A Delsarte–Yudin test of an eigenspace embedding of the Grassmann graph of 2-dimensional subspaces of GF(2)⁴ with all antipodes as a ground state of 1/(r² + 2) on S¹⁹

N = 70 classical particles lie on the unit sphere in ℝ²⁰, and r is the chord between two. The energy E sums 1/(r² + 2) over all 2415 pairs, and E₀ is its minimum. The candidate is the vertices of the Grassmann graph of 2-dimensional subspaces of GF(2)⁴, which is distance-regular with intersection array {18, 8; 1, 9}, projected on the eigenspace −3 of its adjacency matrix and normalized, together with their negatives.

Bounds are rounded outwards (lower ones down, upper ones up). Unlike other decimals, differences from a bound (also as percentages) use its printed value.

A vertex has 18, 16 others at graph distances 1, 2. The eigenvalue equation for the inner products t_i at distance i reads 18t₁ = −3, 1 + 9t₁ + 8t₂ = −3t₁, so they are −1/6, 1/8. Their squares sum to 7/4 over all vertices, which confirms the dimension 35/(7/4) = 20. The negatives repeat each count with the opposite sign.

With t = x·y = 1 − r²/2, a pair has f(t) = 1/(4 − 2t). The zonal polynomials of S¹⁹ are P₁ = t, P₂ = (20t² − 1)/19, P₃ = (22t³ − 3t)/19, P₄ = (176t⁴ − 44t² + 1)/133, … Decimals are calculated from unrounded values, and then rounded.
t | partners n | f | P₂ | P₃ | P₄
−1 | 1 | 1/6 | 1 | −1 | 1
−1/6 | 18 | 3/13 | −4/171 | 43/2052 | −1/1539
−1/8 | 16 | 4/17 | −11/304 | 85/4864 | 13/4864
1/8 | 16 | 4/15 | −11/304 | −85/4864 | 13/4864
1/6 | 18 | 3/11 | −4/171 | −43/2052 | −1/1539
So E/N = ½ Σ n f = 1258843/145860. The candidate's structure factors S_k = 1 + Σ n P_k are S₁ = 0, S₂ = 0, S₃ = 0, S₄ = 2821/1368, so it's a 3-design. Any configuration's S_k are sums of squares, and for h = Σ c_k P_k,
2E/N = 70c₀ − h(1) + Σ n (f − h) + Σ_(k≥1) c_k S_k.
A bound needs h ≤ f and c₁, c₂, … ≥ 0.

In an ideal 3-design, the 69 partners would have Σt = −1, Σt² = 5/2, Σt³ = −1. Gauss quadrature puts them at the roots of 98t² + 38t − 3, that is at −0.455, 0.0673, with weights 10.8, 58.2. Let h touch f nearby. The divided differences of f at −4/9, −4/9, 1/10, 1/10 are
order 0: 9/44, 9/44, 5/19, 5/19
order 1: 81/968, 45/418, 50/361
order 2: 405/9196, 225/3971
order 3: 2025/87362
Newton's products expand as
t + 4/9 = 4/9 + P₁
(t + 4/9)² = 401/1620 + (8/9) P₁ + (19/20) P₂
(t + 4/9)²(t − 1/10) = 319/16200 + (2183/8910) P₁ + (1349/1800) P₂ + (19/22) P₃
So h = 88443/349448 + 0.1285042 P₁ + (9/152) P₂ + (2025/101156) P₃. The slack f − h = (2025/87362)(t + 4/9)²(t − 1/10)²/(2 − t) is nonnegative on [−1, 1). Hence E₀/N ≥ (70c₀ − h(1))/2 = (70 × 88443/349448 − 161035/349448)/2, and
8.62785 ≤ E₀/N ≤ 8.63049.

These bounds differ by 0.00264, which is 2.5% of the 0.106 saved over random positions. Of the slack, 54.8% comes from t = −1, 20.1% from t = −1/6, 17.1% from t = −1/8, 0.8% from t = 1/8 and 7.2% from t = 1/6. The candidate is not a ground state: numerical descent reaches a verified E/N ≤ 8.62907, which is below the candidate's E/N by 0.00142, or 54% of the gap. So 8.62785 ≤ E₀/N ≤ 8.62907.

Lower degrees give 8.562 (degree 1, contacts at −0.014) and 8.614 (degree 2, contacts at −1, 0.022).